A three-state model of the local spin of Sc in ScH₃, bounded by hand

ScH₃ is trigonal planar, in the yz plane with one bond along z. It has Sc–H = 1.81 Å. Take the Coulomb Hamiltonian Ĥ of 6 electrons (18 more are frozen) in 9 orbitals: 4a₁′² 3e′⁴ of Hartree–Fock (RHF) in def2-TZVP, and the 6 virtual combinations closest to the MINAO space. A is the local spin of Sc, S² of the electrons in its valence atomic orbitals. Atomic orbitals are the valence MINAO functions, projected on the active orbitals and Löwdin-orthogonalized.

Keep only the RHF determinant Φ and the normalized parts 3e′² → 4e′² of ĤΦ and 3e′ → 4e′ of AΦ. In that order, rounding defines a finite model. With rows separated by semicolons, the energy above Φ's, in 0.01 Eh, is
H = [0, 7, 0; 7, 83, 14; 0, 14, 35],
and A = 0.7742 + 0.01B, with
B = [0, −28, 37; −28, 7, −8; 37, −8, 11].
Enclose ⟨B⟩ in the lowest eigenvector ψ of H, whose eigenvalue is E₀. Bounds are rounded outwards.

The bounds on s² and 2sΔ, and the second proof's energy U, are rounded up before they are used. Widths and the percentage come from the printed numbers.

Without its first row and column, H has Gershgorin discs that start at 83 − 14 = 69 and 35 − 14 = 21. By interlacing, its second eigenvalue is at least β = 21. The discs of B give −65 ≤ B ≤ 65. A trial vector with mean energy U and variance σ² is within an angle of ψ whose sine s obeys s² ≤ σ²/(σ² + (β − U)²). If B has mean b and variance Δ² in it, splitting ψ along and across it gives b − 2sΔ − s²(b + 65) ≤ ⟨B⟩ ≤ b + 2sΔ + s²(65 − b).

Φ itself has U = b = 0, σ² = 7² = 49 and Δ² = 28² + 37² = 2153. So s² ≤ 49/(49 + 21²) ≈ 0.100, 2sΔ ≤ 29.4, and ⟨B⟩ lies in [−36, 36].

First-order perturbation theory gives (1, −7/83, 0/35), and 20 times that rounds to v = (20, −2, 0). Then v·v = 404, Hv = (−14, −26, −28) and Bv = (56, −574, 756), so U = −228/404 ≈ −0.56436, σ² = 1656/404 − U² ≈ 3.7805, b = 2268/404 ≈ 5.614 and Δ² = 904148/404 − b² ≈ 2206. So s² ≤ 3.7805/(3.7805 + 21.564²) ≈ 0.00807, 2sΔ ≤ 8.44, and ⟨B⟩ lies in [−4, 15].

Correcting each entry but the first by its residual over H_ii − U gives (20, −2 + 27.1/83.6, 28/35.6), and 5 times that rounds to v = (100, −8, 4). Then v·v = 10080, Hv = (−56, 92, 28) and Bv = (372, −2888, 3808), so U = −6224/10080 ≈ −0.617460, σ² = 12384/10080 − U² ≈ 0.84731, b = 75536/10080 ≈ 7.494 and Δ² = 22979792/10080 − b² ≈ 2224. So s² ≤ 0.84731/(0.84731 + 21.617²) ≈ 0.00181, 2sΔ ≤ 4.02, and ⟨B⟩ lies in [3.3, 11.7].

Correcting each entry but the first by its residual over H_ii − U gives (100, −8 − 87.1/83.6, 4 − 30.5/35.6), and 5 times that rounds to v = (500, −45, 16). Then v·v = 252281, Hv = (−315, −11, −70) and Bv = (1852, −14443, 19036), so U = −158125/252281 ≈ −0.6267812, σ² = 104246/252281 − U² ≈ 0.020359, b = 1880511/252281 ≈ 7.454 and Δ² = 574399449/252281 − b² ≈ 2221. So s² ≤ 0.020359/(0.020359 + 21.627²) ≈ 4.36×10⁻⁵, 2sΔ ≤ 0.623, and ⟨B⟩ lies in [6.8, 8.1].

A second proof needs no gap. If H + λB − L is positive, its mean in ψ gives λ⟨B⟩ ≥ L − E₀ ≥ L − U, with U = −0.62678 from the last v. Each L is just under the lowest eigenvalue of H + λB, found numerically, at the best of 12 round λ of each sign. For λ = 0.002 and L = −0.61211 that matrix is [0.61211, 6.944, 0.074; 6.944, 83.62611, 13.984; 0.074, 13.984, 35.63411]. Eliminating from the last row up, exactly but shown rounded, leaves [0.611956, 6.91496; 6.91496, 78.138327], and finally 0.611956 − 6.91496²/78.138327 ≈ 7×10⁻⁶. All pivots are positive, so ⟨B⟩ ≥ (−0.61211 + 0.62678)/0.002 = 7.335.

For λ = −0.002 and L = −0.6428 that matrix is [0.6428, 7.056, −0.074; 7.056, 83.6288, 14.016; −0.074, 14.016, 35.6208]. Eliminating from the last row up, exactly but shown rounded, leaves [0.642646, 7.085117; 7.085117, 78.113813], and finally 0.642646 − 7.085117²/78.113813 ≈ 8×10⁻⁶. All pivots are positive, so ⟨B⟩ ≤ (−0.6428 + 0.62678)/(−0.002) = 8.01.

The second proof's interval is 1.9 times narrower than the first proof's best. Together they put ⟨B⟩ in [7.335, 8.01], and this model's ⟨A⟩ in [0.84755, 0.8543]. Diagonalization (uncertified) gives E₀ = −0.62719, a second eigenvalue of 31.3 against β = 21, and ⟨B⟩ = 7.672, of whose size the width is 8.8%. With all ¹A₁ states of these orbitals, ⟨A⟩ would be 0.937; the bounds cover neither the truncation nor the rounding.